Smearing bounds for a quantum plasma of three species

Point charges Z fill space on a rigid background of charge density −3/(4πr_s³), with Coulomb forces, in Hartree units. We bound the ground-state energy per particle, ε, at r_s = 0.03, 0.3, 2 and 4.

Species | Fixed share | Z | Mass | Statistics
A | 0.3 | 1 | 1 | Fermi, two flavours
B | 0.6 | 2 | 2 | Fermi, four flavours
C | 0.1 | 5 | 5 | Bose

Bounds are rounded outwards (lower ones down, upper ones up) unless marked "about", and each species' trial energy is rounded up. Gaps come from the printed numbers.

Following Lieb and Narnhofer, smear each charge over a radius R, with a share Q(y) of it within yR. By Newton's theorem that lowers the repulsion, and with the self-energies Z²α/R added the electrostatic energy is positive. Here α = (1 + ∫₀¹Q²/y² dy)/2. The background costs ZβR²/(2r_s³) more, with β = ∫₀¹y² dQ. The best R = r_s∛(Zα/β) bounds the potential energy by −cZ^(5/3)/r_s, where c = (3/2)∛(α²β).

(a) The density ∝ (1 + 2y)(1 − y⁶)/y² has Q = (28/45)y + (28/45)y² − (4/45)y⁷ − (7/45)y⁸, so Q²/y² = 784/2025 + (1568/2025)y + (784/2025)y² − (224/2025)y⁶ − (616/2025)y⁷ − (392/2025)y⁸ + (16/2025)y¹² + (56/2025)y¹³ + (49/2025)y¹⁴. Then 2α = 1 + 784/2025 + 784/2025 + 784/6075 − 32/2025 − 77/2025 − 392/18225 + 16/26325 + 4/2025 + 49/30375 = 2170511/1184625, and β = 28/135 + 14/45 − 28/405 − 28/225 = 658/2025. So ∛(α/β) = 1.413 and c ≤ 0.9728.

(b) The density ∝ (1 + 3y²)(1 − y)/y² has Q = (4/3)y − (2/3)y² + (4/3)y³ − y⁴, so Q²/y² = 16/9 − (16/9)y + 4y² − (40/9)y³ + (28/9)y⁴ − (8/3)y⁵ + y⁶. Then 2α = 1 + 16/9 − 8/9 + 4/3 − 10/9 + 28/45 − 4/9 + 1/7 = 766/315, and β = 4/9 − 1/3 + 4/5 − 2/3 = 11/45. So ∛(α/β) = 1.707 and c ≤ 1.0685.

(c) The density ∝ (1 + 4y)/y² has Q = (1/3)y + (2/3)y², so Q²/y² = 1/9 + (4/9)y + (4/9)y². Then 2α = 1 + 1/9 + 2/9 + 4/27 = 40/27, and β = 1/9 + 1/3 = 4/9. So ∛(α/β) = 1.186 and c ≤ 0.9372.

The uniform ball has α = β = 3/5 and c = 9/10, the best of these. Here ⟨Z^(5/3)⟩ = 0.3 + 0.6 × 3.1748 + 0.1 × 14.620 = 3.6669, which one radius for all would raise to ∛(⟨Z²⟩²⟨Z⟩) = ∛(5.2² × 2) = 3.7816. Ideal Fermi seas bound the kinetic energy by (0.3 × 0.31194 + 0.6 × 0.15597)/r_s² = 0.18716/r_s². From above, fermions take the best of a Fermi sea, a polarized one and a polarized determinant of Gaussians on a bcc lattice while bosons take a Bogoliubov state or a bcc crystal of Gaussians. The species are either mixed but independent, or apart in neutral domains, and the table has each one's energy per particle.

r_s | 0.03 | 0.3 | 2 | 4
ε ≥, uniform balls of one radius | 94.5 | −9.27 | −1.655 | −0.8392
ε ≥, (a) | 89.0 | −9.82 | −1.737 | −0.8801
ε ≥, (b) | 77.3 | −10.99 | −1.913 | −0.9679
ε ≥, (c) | 93.4 | −9.38 | −1.672 | −0.8475
ε ≥, uniform balls with R ∝ ∛Z | 97.9 | −8.93 | −1.604 | −0.8134
A mixed | 338.5 (sea) | 2.66 (sea) | −0.043 (sea) | −0.0461 (crystal)
B mixed | 140.9 (sea) | −1.51 (sea) | −0.789 (crystal) | −0.4543 (crystal)
C mixed | −132.2 (crystal) | −22.93 (crystal) | −3.860 (crystal) | −1.9690 (crystal)
ε ≤, mixed | 172.9 | −2.40 | −0.872 | −0.4833
A apart | 1212.5 (sea) | 10.76 (sea) | 0.048 (sea) | −0.0454 (sea)
B apart | 205.2 (sea) | −1.41 (sea) | −0.892 (crystal) | −0.5235 (crystal)
C apart | −164.7 (Bogoliubov) | −34.53 (crystal) | −6.017 (crystal) | −3.0866 (crystal)
ε ≤, apart | 470.4 | −1.07 | −1.122 | −0.6363
best gap/(0.9⟨Z^(5/3)⟩/r_s) | 68% | 59% | 29% | 21%

With each species in its own neutral domain, the kinetic bound becomes about 0.46304/r_s², so ε ≥ 404.4 at r_s = 0.03. That exceeds the upper bound, so there they don't separate in that way.